BeHe₃⁹⁺ as an irregular planar cluster: a two-sided bound from Temple's inequality, with the next level bounded by Sturmians

An electron moves around these fixed nuclei, with positions (x, y, z) in bohr:
  1: charge 4 at (−0.1, −0.1, 0)
  2: charge 2 at (0.9, −0.2, 0)
  3: charge 2 at (−0.9, 0.2, 0)
  4: charge 2 at (0.5, 0.9, 0)
E is the ground-state energy. In atomic units, without the constant repulsion between the nuclei, H = −∇²/2 + V, where V is the sum over the nuclei of −(charge)/(distance from the nucleus). Write Δ for ∇².
A variational calculation with many Gaussians gives E ≈ −14.101 (computed). It guides the search, but the proof does not rely on it. The task is to bound E from both sides, without a basis set. Proved bounds are rounded outwards at each step, and the window comes from the printed bounds.

Let E₁ be the next level among states that are even in z, as the lowest one is. On these states (H − E)(H − E₁) ≥ 0, as no level lies between. For a trial state with mean ⟨H⟩ < E₁ and variance σ² = ⟨H²⟩ − ⟨H⟩², that gives
  ⟨H⟩ − σ²/(E₁ − ⟨H⟩) ≤ E ≤ ⟨H⟩ (Temple's inequality).
E₁ may be replaced by a proved lower bound that is still above ⟨H⟩, but not by a variational estimate, which is too high. So first bound E₁ from below.

Let T = (k² − ∇²)/2. By the Birman–Schwinger principle, H has as many levels below −k²/2 as −kT⁻¹V has eigenvalues above k. For one nucleus of charge Z, that operator's eigenvalues are Z/n, and its eigenfunctions are the Sturmians of shell n, which are hydrogen-like orbitals that all have the exponent k. Keep the shells n ≤ N on each nucleus, and raise its other eigenvalues to Z/(N + 1). In the inner product ⟨f|T|g⟩, that gives
  −kT⁻¹V ≤ C + F,
where the number C is the sum of Z/(N + 1) over the nuclei, and F is the sum of Z(1/n − 1/(N + 1)) times the projection on each shell that is kept. F has finite rank, so its eigenvalues are those of a small matrix of the Sturmians' overlaps. These are polynomials times exponentials, such as (1 + kR) exp(−kR) for two 1s Sturmians a distance R apart. If C plus F's second largest eigenvalue on these states is at most k, then E₁ ≥ −k²/2. Here are the smallest such k, rounded up, as shells are added:
  N | size of the matrix | C | k | F's two largest eigenvalues | −k²/2, rounded down
  1 | 4 | 5.000 | 6.01 | 2.003, 1.007 | −18.1
  2 | 16 | 3.333 | 4.78 | 2.751, 1.436 | −11.5
  3 | 40 | 2.500 | 4.4 | 3.323, 1.891 | −9.7
At k = 4.4, the condition was verified in interval arithmetic, which proves E₁ ≥ −9.7.

Terms that are alike share a coefficient, and are written as sums:
  Σ is over all the nuclei
  Σ_A is over nucleus 1
  Σ_K is over the pair (1, 3), 0.85 apart
  Σ_L is over the pair (1, 2), 1.0 apart
  Σ_M is over the pair (1, 4), 1.2 apart
  Σ_N is over the pair (2, 4), 1.2 apart
  Σ_O is over the pair (3, 4), 1.6 apart
Inside a sum, a is the electron's distance from the first nucleus and b from the second. So |∇a| = 1 and Δa = 2/a, and c = ∇a·∇b is the cosine of the angle between the directions to the two nuclei. Also r² = x² + y² + z².

Now take ψ = P, with P a combination of Slater-like functions, so that Hψ = VP − ΔP/2. The variance is the mean square of Hψ/ψ − ⟨H⟩, the deviation of the local energy. The tables of regions show where that is large, but do not steer the search. Each round scans a fixed list of functions, with exponents and constants sized from the variational calculation, skipping any that are nearly combinations of those in use. Of the candidates that do not raise ⟨H⟩ too far, it keeps the one that gives the least σ². The others shown are sampled afterwards, favouring a low σ² or ⟨H⟩ but leaving out near-ties with the one kept. These rounds are only computed, and the last state is then treated rigorously.

Using the computed E, draw an exponent at random near 0.9√(−2E), and round it. Start with equal orbitals on all the nuclei, P = Σ(exp(−4.7a)).
Then ⟨H⟩ ≈ −9.07 and σ² ≈ 120. As ⟨H⟩ is above −9.7, this gives no lower bound yet.

Round 1. The variance comes from these regions:
  region | probability | share of σ² | mean deviation there
  within 0.2 of nucleus 1 | 7% | 1% | −4
  within 0.2 of nucleus 2 | 6% | 28% | 15
  within 0.2 of nucleus 3 | 6% | 27% | 14
  within 0.2 of nucleus 4 | 6% | 29% | 15
  in between | 57% | 10% | −2.7
  over 0.5 from every nucleus | 18% | 5% | −5
Some of the candidates have these Laplacians:
  f = Σ_L(exp(−3.76a − 0.94b)), Δf = Σ_L((−7.52/a − 1.88/b + 0.8836(17 + 8c)) exp(−3.76a − 0.94b)).
  f = Σ_N((a + b) exp(−2.35a − 2.35b)), Δf = Σ_N((2/a − 4.7(a + b)/a + 2/b − 4.7(a + b)/b − 9.4(1 + c) + 11.045(1 + c)(a + b)) exp(−2.35a − 2.35b)).
  f = Σ_L(b² exp(−4.7a)), Δf = Σ_L((6 − 9.4b²/a + 22.09b² − 18.8bc) exp(−4.7a)).
  f = Σ_A(exp(−4.7a)), Δf = Σ_A((22.09 − 9.4/a) exp(−4.7a)).
  f = y² exp(−4.7√(0.1 + r²))/(0.1 + r²), Δf = (2/(0.1 + r²) − 32.9y²/((0.1 + r²)√(0.1 + r²)) − 14y²/(0.1 + r²)² + 22.09r²y²/(0.1 + r²)² + 23.5r²y²/((0.1 + r²)²√(0.1 + r²)) + 8r²y²/(0.1 + r²)³) exp(−4.7√(0.1 + r²)).
With the coefficients that minimize σ² for each of the 90 candidates, the results include:
  function | its coefficient | ⟨H⟩ | σ²
  Σ_L(exp(−3.76a − 0.94b)) | 68 | −13.73 | 4.60
  Σ_N((a + b) exp(−2.35a − 2.35b)) | 140 | −9.21 | 6.07
  Σ_L(b² exp(−4.7a)) | 15 | −13.03 | 19.9
  Σ_A(exp(−4.7a)) | 46 | −13.84 | 11.0
  y² exp(−4.7√(0.1 + r²))/(0.1 + r²) | 4.6 | −9.82 | 106
Keep Σ_L(exp(−3.76a − 0.94b)). Rounded, P = Σ(exp(−4.7a)) + 70 Σ_L(exp(−3.76a − 0.94b)).
Then ⟨H⟩ ≈ −13.7 and σ² ≈ 4.6. Temple's correction is about 4.6/4.0 ≈ 1.2.

Round 2. The variance comes from these regions:
  region | probability | share of σ² | mean deviation there
  within 0.2 of nucleus 1 | 19% | 29% | −0.9
  within 0.2 of nucleus 3 | under 0.5% | 1% | 1
  within 0.2 of nucleus 4 | under 0.5% | 1% | 7
  over 0.5 from every nucleus | 22% | 11% | 0.2
  elsewhere | 59% | 58% | 0.2
Some of the candidates have these Laplacians:
  f = Σ_K(exp(−0.94a − 3.76b)), Δf = Σ_K((−1.88/a − 7.52/b + 0.8836(17 + 8c)) exp(−0.94a − 3.76b)).
  f = Σ_A(a² exp(−4.7a)), Δf = Σ_A((6 − 28.2a + 22.09a²) exp(−4.7a)).
With the coefficients that minimize σ² for each of the 89 candidates, the results include:
  function | its coefficient | ⟨H⟩ | σ²
  Σ_K(exp(−0.94a − 3.76b)) | no gain (meaning under about 1%)
  Σ_A(exp(−4.7a)) | 21 | −13.905 | 2.41
  Σ_A(a² exp(−4.7a)) | no gain
  Σ_L(b² exp(−4.7a)) | 16 | −14.049 | 0.626
Keep Σ_L(b² exp(−4.7a)). Rounded, P = Σ(exp(−4.7a)) + 80 Σ_L(exp(−3.76a − 0.94b)) + 16 Σ_L(b² exp(−4.7a)).
Then ⟨H⟩ ≈ −14.05 and σ² ≈ 0.63. Temple's correction is about 0.63/4.4 ≈ 0.14.

Round 3. The variance comes from these regions:
  region | probability | share of σ² | mean deviation there
  within 0.2 of nucleus 1 | 21% | 16% | −0.1
  within 0.2 of nucleus 3 | under 0.5% | 5% | −4.6
  within 0.2 of nucleus 4 | under 0.5% | 3% | 4
  over 0.5 from every nucleus | 21% | 26% | 0.3
  elsewhere | 58% | 50% | −0.1
Some of the candidates have these Laplacians:
  f = Σ_M((b² − a²) exp(−6b)), Δf = Σ_M((12a²/b − 36b − 36a² + 24ac + 36b²) exp(−6b)).
  f = Σ_M((b − a) exp(−4.7b)), Δf = Σ_M((−2/a + 2/b − 9.4(b − a)/b + 9.4(c − 1) + 22.09(b − a)) exp(−4.7b)).
  f = Σ_M(a² exp(−4.7b)), Δf = Σ_M((6 − 9.4a²/b + 22.09a² − 18.8ac) exp(−4.7b)).
  f = Σ_O(exp(−2.35a − 2.35b)/(a + b)), Δf = Σ_O((−4.7/(a(a + b)) − 4.7/(b(a + b)) + 11.045(1 + c)/(a + b) − 2/(a(a + b)²) − 2/(b(a + b)²) + 9.4(1 + c)/(a + b)² + 4(1 + c)/(a + b)³) exp(−2.35a − 2.35b)).
  f = exp(−4.7√(0.1 + r²)), Δf = (22.09r²/(0.1 + r²) + 4.7r²/((0.1 + r²)√(0.1 + r²)) − 14.1/√(0.1 + r²)) exp(−4.7√(0.1 + r²)).
  f = Σ_K(exp(−2.35a − 2.35b)/(a + b)), Δf = Σ_K((−4.7/(a(a + b)) − 4.7/(b(a + b)) + 11.045(1 + c)/(a + b) − 2/(a(a + b)²) − 2/(b(a + b)²) + 9.4(1 + c)/(a + b)² + 4(1 + c)/(a + b)³) exp(−2.35a − 2.35b)).
With the coefficients that minimize σ² for each of the 88 candidates, the results include:
  function | its coefficient | ⟨H⟩ | σ²
  Σ_M((b² − a²) exp(−6b)) | 0.40 | −14.050 | 0.592
  Σ_M((b − a) exp(−4.7b)) | 0.51 | −14.050 | 0.591
  Σ_M(a² exp(−4.7b)) | −0.44 | −14.049 | 0.596
  Σ_O(exp(−2.35a − 2.35b)/(a + b)) | 46 | −14.063 | 0.540
  exp(−4.7√(0.1 + r²)) | 5.3 | −14.062 | 0.524
  Σ_K(exp(−2.35a − 2.35b)/(a + b)) | 9.1 | −14.061 | 0.505
Keep Σ_K(exp(−2.35a − 2.35b)/(a + b)). Rounded, P = Σ(exp(−4.7a)) + 100 Σ_L(exp(−3.76a − 0.94b)) + 19 Σ_L(b² exp(−4.7a)) + 9 Σ_K(exp(−2.35a − 2.35b)/(a + b)).
Then ⟨H⟩ ≈ −14.06 and σ² ≈ 0.51. Temple's correction is about 0.51/4.4 ≈ 0.12.

Round 4. The variance comes from these regions:
  region | probability | share of σ² | mean deviation there
  within 0.2 of nucleus 1 | 21% | 17% | −0.2
  within 0.2 of nucleus 3 | under 0.5% | 1% | −0.8
  within 0.2 of nucleus 4 | under 0.5% | 2% | 2
  over 0.5 from every nucleus | 21% | 30% | 0.3
  elsewhere | 58% | 50% | within ±0.05
Some of the candidates have these Laplacians:
  f = Σ_M(exp(−2.35a − 2.35b)/(a + b)), Δf = Σ_M((−4.7/(a(a + b)) − 4.7/(b(a + b)) + 11.045(1 + c)/(a + b) − 2/(a(a + b)²) − 2/(b(a + b)²) + 9.4(1 + c)/(a + b)² + 4(1 + c)/(a + b)³) exp(−2.35a − 2.35b)).
  f = x exp(−6√(0.3 + r²)), Δf = (36r²x/(0.3 + r²) + 6r²x/((0.3 + r²)√(0.3 + r²)) − 30x/√(0.3 + r²)) exp(−6√(0.3 + r²)).
  f = Σ_N(exp(−0.94a − 3.76b)), Δf = Σ_N((−1.88/a − 7.52/b + 0.8836(17 + 8c)) exp(−0.94a − 3.76b)).
  f = Σ_O(exp(−3.76a − 0.94b)), Δf = Σ_O((−7.52/a − 1.88/b + 0.8836(17 + 8c)) exp(−3.76a − 0.94b)).
With the coefficients that minimize σ² for each of the 87 candidates, the results include:
  function | its coefficient | ⟨H⟩ | σ²
  Σ_M(exp(−2.35a − 2.35b)/(a + b)) | 25 | −14.074 | 0.407
  x exp(−6√(0.3 + r²)) | −110 | −14.064 | 0.427
  Σ_N(exp(−0.94a − 3.76b)) | no gain
  Σ_O(exp(−3.76a − 0.94b)) | 5.3 | −14.063 | 0.492
Keep Σ_M(exp(−2.35a − 2.35b)/(a + b)). Rounded, P = Σ(exp(−4.7a)) + 130 Σ_L(exp(−3.76a − 0.94b)) + 24 Σ_L(b² exp(−4.7a)) + 10 Σ_K(exp(−2.35a − 2.35b)/(a + b)) + 20 Σ_M(exp(−2.35a − 2.35b)/(a + b)).
Then ⟨H⟩ ≈ −14.071 and σ² ≈ 0.42. Temple's correction is about 0.42/4.4 ≈ 0.095.

Round 5. The variance comes from these regions:
  region | probability | share of σ² | mean deviation there
  within 0.2 of nucleus 1 | 21% | 16% | −0.3
  within 0.2 of nucleus 2 | under 0.5% | 1% | −1.1
  within 0.2 of nucleus 3 | under 0.5% | 2% | −2.1
  within 0.2 of nucleus 4 | under 0.5% | 4% | 4
  in between | 58% | 49% | within ±0.05
  over 0.5 from every nucleus | 21% | 28% | 0.3
Some of the candidates have these Laplacians:
  f = Σ_M(exp(−4.7a)/(0.3 + b)), Δf = Σ_M((−9.4/(a(0.3 + b)) + 22.09/(0.3 + b) − 2/(b(0.3 + b)²) + 9.4c/(0.3 + b)² + 2/(0.3 + b)³) exp(−4.7a)).
  f = Σ_N(exp(−3a − 3b)), Δf = Σ_N((−6/a − 6/b + 18 + 18c) exp(−3a − 3b)).
  f = Σ_L(exp(−2.35a − 2.35b)/(a + b)), Δf = Σ_L((−4.7/(a(a + b)) − 4.7/(b(a + b)) + 11.045(1 + c)/(a + b) − 2/(a(a + b)²) − 2/(b(a + b)²) + 9.4(1 + c)/(a + b)² + 4(1 + c)/(a + b)³) exp(−2.35a − 2.35b)).
With the coefficients that minimize σ² for each of the 86 candidates, the results include:
  function | its coefficient | ⟨H⟩ | σ²
  exp(−4.7√(0.1 + r²)) | 3.4 | −14.076 | 0.393
  Σ_M(exp(−4.7a)/(0.3 + b)) | 11 | −14.081 | 0.355
  Σ_N(exp(−3a − 3b)) | no gain
  Σ_L(exp(−2.35a − 2.35b)/(a + b)) | −12 | −14.080 | 0.341
  x exp(−6√(0.3 + r²)) | −150 | −14.080 | 0.315
Keep x exp(−6√(0.3 + r²)). Rounded, P = Σ(exp(−4.7a)) + 130 Σ_L(exp(−3.76a − 0.94b)) + 22 Σ_L(b² exp(−4.7a)) + 10 Σ_K(exp(−2.35a − 2.35b)/(a + b)) + 30 Σ_M(exp(−2.35a − 2.35b)/(a + b)) − 150x exp(−6√(0.3 + r²)).
Then ⟨H⟩ ≈ −14.081 and σ² ≈ 0.32. Temple's correction is about 0.32/4.4 ≈ 0.073.
One more round still finds a gain, but only five rounds were planned, so stop here.

For the last state kept, integration with interval arithmetic on boxes, with separate bounds at the nuclei and far away, gives −14.0851 ≤ ⟨H⟩ ≤ −14.0766 and σ² ≤ 0.322. Temple's correction is at most 0.322/4.37 ≤ 0.0737, which proves −14.1588 ≤ E ≤ −14.0766, a window of 0.082.